Is the CCSD density matrix that of any state? Silanol (H₃SiOH) with O–H1 at 1.9 Å, (8e, 8o)

The model geometry is Cs, with these bond lengths in Å: Si–O 1.66; O–H1 0.96; Si–H2, Si–H3 1.49; Si–H4 1.48. Angles: H4–Si–O 106°, H2–Si–O 112°, H1–O–Si 120°. Dihedrals: H2–Si–O–H1 61°, H4–Si–O–H1 180°. From there O–H1 is set to 1.9 Å, the pieces moving rigidly. H is the Coulomb Hamiltonian of 8 electrons in the 8 natural orbitals of a ¹A′ CASSCF/cc-pVDZ solution, with 9 inner orbitals (7 a′, 2 a″) kept full. This finite model is defined by its integrals in double precision, and its lower bounds say nothing about the continuum.

Orbitals (Cs labels; main atomic weights):
1 (a′): σ(Si–O, Si–H); H2/H3 1s 34%, Si 3s 28%, O 2p 19%
2 (a′): σ(Si–O); O 2p 53%, Si 3p 21%
3 (a″): σ(Si–H2, Si–H3); H2/H3 1s 61%, Si 3p 36%
4 (a′): σ(O–H1); O 2p 55%, H1 1s 42%
5 (a′): σ*(O–H1); H1 1s 56%, O 2p 41%
6 (a′): σ*(Si–O, Si–H); Si 3s 41%, H2/H3 1s 33%
7 (a″): σ*(Si–H2, Si–H3); Si 3p 50%, H2/H3 1s 37%, non-valence 11%
8 (a′): σ*(Si–O); Si 3p 47%, H2/H3 1s 12%, non-valence 30%

The determinant Φ with occupations |22220000⟩ lies at −365.9279 hartree. E is H's lowest singlet eigenvalue, in millihartree (mEh) from there, and −E will be called the correlation energy. Which positivity conditions do the CCSD moments break, and does that take the CCSD energy below E?

Energy bounds are rounded outwards (lower ones down, upper ones up), and the Hartree–Fock, MP2, CCSD and CCSD(T) energies towards E. The bounds' gaps, and the percentages that follow, come from the printed numbers.

⟨H⟩ is linear in the one- and two-electron density matrices (the moments), so its minimum under conditions that every state obeys is a lower bound, here certified in interval arithmetic. The minimizing moments are called the optimum. With annihilators a, occupations n = a†a and their total N, ⟨B†B⟩ ≥ 0 for any linear combination B of monomials aa (D), a†a† (Q) or a†a (G). For aaa (T1) or a†aa (T2), the three-electron terms cancel in ⟨B†B + BB†⟩ ≥ 0. The moments are spin-invariant, and obey the sum rules ⟨X(N − 8)⟩ = ⟨XS_z⟩ = 0 for X = 1 or a†a.

Full CI (924 ¹A′ functions) gives a state Ψ with the leading weights |22220000⟩ 0.808, |22202000⟩ 0.162, |12120110⟩ 0.0035, |11220101⟩ 0.0027, |22020200⟩ 0.0021, |22020020⟩ 0.0020. Ψ proves E ≤ −150.889 and is numerically exact, so a lower bound's gap to that is its own slack. MP2, CCSD (iterated from the CISD amplitudes) and CCSD(T) are floating-point values for the same H, on the restricted Hartree–Fock solution that Φ relaxes to. Its HOMO–LUMO gap is 0.45 hartree. In mEh from Φ, it lies at −1.827, MP2 at −98.654, CCSD at −150.280 and CCSD(T) at −150.498.

The CCSD moments are symmetrized matrix elements between its left (Λ) and right states. They obey the sum rules and give its energy, but since the two states differ, squares need not be positive. Like the optima, they are uncertified. In this selection, n with no arrow counts both spins, and S is an orbital's spin.
rounded mean of | Ψ | CCSD | DQG+T1+T2 | DQG
n₁ | 1.986 | 1.986 | 1.985 | 1.983
n₂ | 1.979 | 1.980 | 1.979 | 1.976
n₃ | 1.979 | 1.979 | 1.979 | 1.977
n₄ | 1.662 | 1.663 | 1.662 | 1.665
n₅ | 0.338 | 0.337 | 0.338 | 0.338
n₆ | 0.027 | 0.026 | 0.027 | 0.028
n₇ | 0.015 | 0.015 | 0.015 | 0.017
n₈ | 0.014 | 0.014 | 0.014 | 0.017
a†₅↑a†₅↓a₄↓a₄↑ | −0.372 | −0.372 | −0.372 | −0.371
a†₆↑a†₆↓a₃↓a₃↑ | −0.050 | −0.049 | −0.050 | −0.057
a†₇↑a†₇↓a₃↓a₃↑ | −0.049 | −0.049 | −0.049 | −0.053
S₆·S₇ | −0.005 | −0.005 | −0.005 | −0.005
S₆·S₈ | −0.004 | −0.004 | −0.004 | −0.005

An eigenvalue is the least value of a condition's mean square over B with coefficients of norm 1. For the CCSD moments:
condition | eigenvalue | its operator B
D | −0.00019 | 0.57 a₅↓a₅↑ − 0.42 a₈↓a₈↑ + 0.39 a₈↓a₆↑ − 0.39 a₈↑a₆↓ − 0.30 a₆↓a₆↑ + …
Q | −0.00015 | 0.63 a†₄↑a†₄↓ − 0.47 a†₂↑a†₂↓ + 0.28 a†₅↑a†₅↓ + 0.26 a†₁↑a†₂↓ − 0.26 a†₁↓a†₂↑ + …
G | −0.00044 | 0.44 a†₂↑a₆↑ + 0.44 a†₂↓a₆↓ − 0.34 a†₂↑a₈↑ − 0.34 a†₂↓a₈↓ − 0.31 a†₄↑a₅↑ + …
T1 | −0.00002 | 0.37 a₈↓a₅↑a₄↑ + 0.29 a₆↑a₅↓a₁↑ − 0.28 a₆↓a₅↑a₄↑ − 0.26 a₈↑a₅↓a₄↑ − 0.25 a₅↓a₅↑a₂↑ + …
T2 | −0.0015 | 0.50 a†₄↓a₅↓a₅↑ − 0.50 n₅↓a₄↑ − 0.49 n₅↑a₄↑ + 0.35 n₄↓a₄↑ − 0.14 n₆↑a₄↑ + …

CCSD violates D, for example on orbitals 2 [σ(Si–O)], 4 [σ(O–H1)], 5 [σ*(O–H1)] and 6 [σ*(Si–O, Si–H)]. Take B₁ = a₄↑a₂↑ and B₂ = a₆↑a₅↑.
rounded mean of | Ψ | CCSD
B₁†B₁ = n₂↑n₄↑ | 0.822740 | 0.821921
B₂†B₂ = n₅↑n₆↑ | 0.002410 | 0.000122
B₁†B₂ = a†₂↑a†₄↑a₆↑a₅↑ | 0.011686 | 0.010251
In the last column the cross term's size exceeds the Cauchy–Schwarz limit √(0.821921×0.000122) = 0.010014. For B = B₁ − 71B₂, ⟨B†B⟩ = 0.821921 + 5041×0.000122 − 142×0.010251 = −0.018719, against 11.312138 in Ψ.

CCSD violates Q, for example on orbitals 4 [σ(O–H1)] and 5 [σ*(O–H1)]. Take B₁ = a†₅↑a†₅↓ and B₂ = a†₄↑a†₄↓.
rounded mean of | Ψ | CCSD
B₁†B₁ = (1−n₅↑)(1−n₅↓) = 1 − n₅↑ − n₅↓ + n₅↑n₅↓ | 0.829066 | 0.829773
B₂†B₂ = (1−n₄↑)(1−n₄↓) = 1 − n₄↑ − n₄↓ + n₄↑n₄↓ | 0.167087 | 0.166595
B₁†B₂ = a₅↓a₅↑a†₄↑a†₄↓ = a†₄↑a†₄↓a₅↓a₅↑ | −0.372077 | −0.371843
In the last column the cross term's size exceeds the Cauchy–Schwarz limit √(0.829773×0.166595) = 0.371801. For B = 4B₁ + 9B₂, ⟨B†B⟩ = 16×0.829773 + 81×0.166595 − 72×0.371843 = −0.002133, against 0.009559 in Ψ.

CCSD violates G, for example on orbitals 3 [σ(Si–H2, Si–H3)], 4 [σ(O–H1)], 5 [σ*(O–H1)], 7 [σ*(Si–H2, Si–H3)] and 8 [σ*(Si–O)]. Take B₁ = a†₇↑a₄↓, B₂ = a†₃↑a₈↓ and B₃ = a†₃↑a₅↓.
rounded mean of | Ψ | CCSD
B₁†B₁ = n₄↓(1−n₇↑) = n₄↓ − n₄↓n₇↑ | 0.824884 | 0.824280
B₂†B₂ = (1−n₃↑)n₈↓ = n₈↓ − n₃↑n₈↓ | 0.001330 | 0.001264
B₃†B₃ = (1−n₃↑)n₅↓ = n₅↓ − n₃↑n₅↓ | 0.001866 | 0.000033
B₁†B₂ = a†₄↓a₇↑a†₃↑a₈↓ = −a†₃↑a†₄↓a₈↓a₇↑ | 0.001093 | 0.001158
B₁†B₃ = a†₄↓a₇↑a†₃↑a₅↓ = a†₃↑a†₄↓a₇↑a₅↓ | −0.004882 | −0.004552
B₂†B₃ = (1 − n₃↑)a†₈↓a₅↓ | 0.000131 | 0.000133
For B = B₁ − 14B₂ + 132B₃, the last column gives ⟨B†B⟩ = 0.824280 + 196×0.001264 + 17424×0.000033 − 28×0.001158 − 264×0.004552 − 3696×0.000133 = −0.078704, against 31.795120 in Ψ.

The lower bounds L are:
conditions | L | gap over −E | seconds
DQ | −417.779 | 177% | 0.3
DQG | −156.684 | 3.8% | 0.6
DQG+T1 | −152.479 | 1.1% | 1.2
DQG+T1+T2 | −151.003 | 0.076% | 8.8
Each comes with an identity ⟨H⟩ − L = a sum of squares, which holds for any moments that obey the sum rules. Split by condition, the certificates found give, in mEh:
certificate | moments | D | Q | G | T1 | T2 | rounding | ⟨H⟩ − L
DQ | Ψ | 116.145 | 150.744 | – | – | – | 0.001 | 266.890
DQ | CCSD | 116.310 | 151.189 | – | – | – | 0.000 | 267.499
DQG | Ψ | 0.805 | 0.717 | 4.272 | – | – | 0.001 | 5.795
DQG | CCSD | 0.779 | 0.644 | 4.981 | – | – | 0.000 | 6.404
DQG+T1 | Ψ | 0.099 | 0.080 | 0.591 | 0.820 | – | 0.000 | 1.590
DQG+T1 | CCSD | 0.062 | 0.044 | 1.251 | 0.843 | – | −0.001 | 2.199
DQG+T1+T2 | Ψ | 0.000 | 0.002 | 0.049 | 0.002 | 0.060 | 0.001 | 0.114
DQG+T1+T2 | CCSD | 0.001 | 0.005 | 0.270 | 0.013 | 0.434 | 0.000 | 0.723

CCSD is at least 0.609 mEh above E (about 0.40% of −E), although no state has its moments. CCSD(T) is at least 0.391 mEh above E (about 0.26% of −E). MP2 is at least 52.235 mEh above E (about 35% of −E).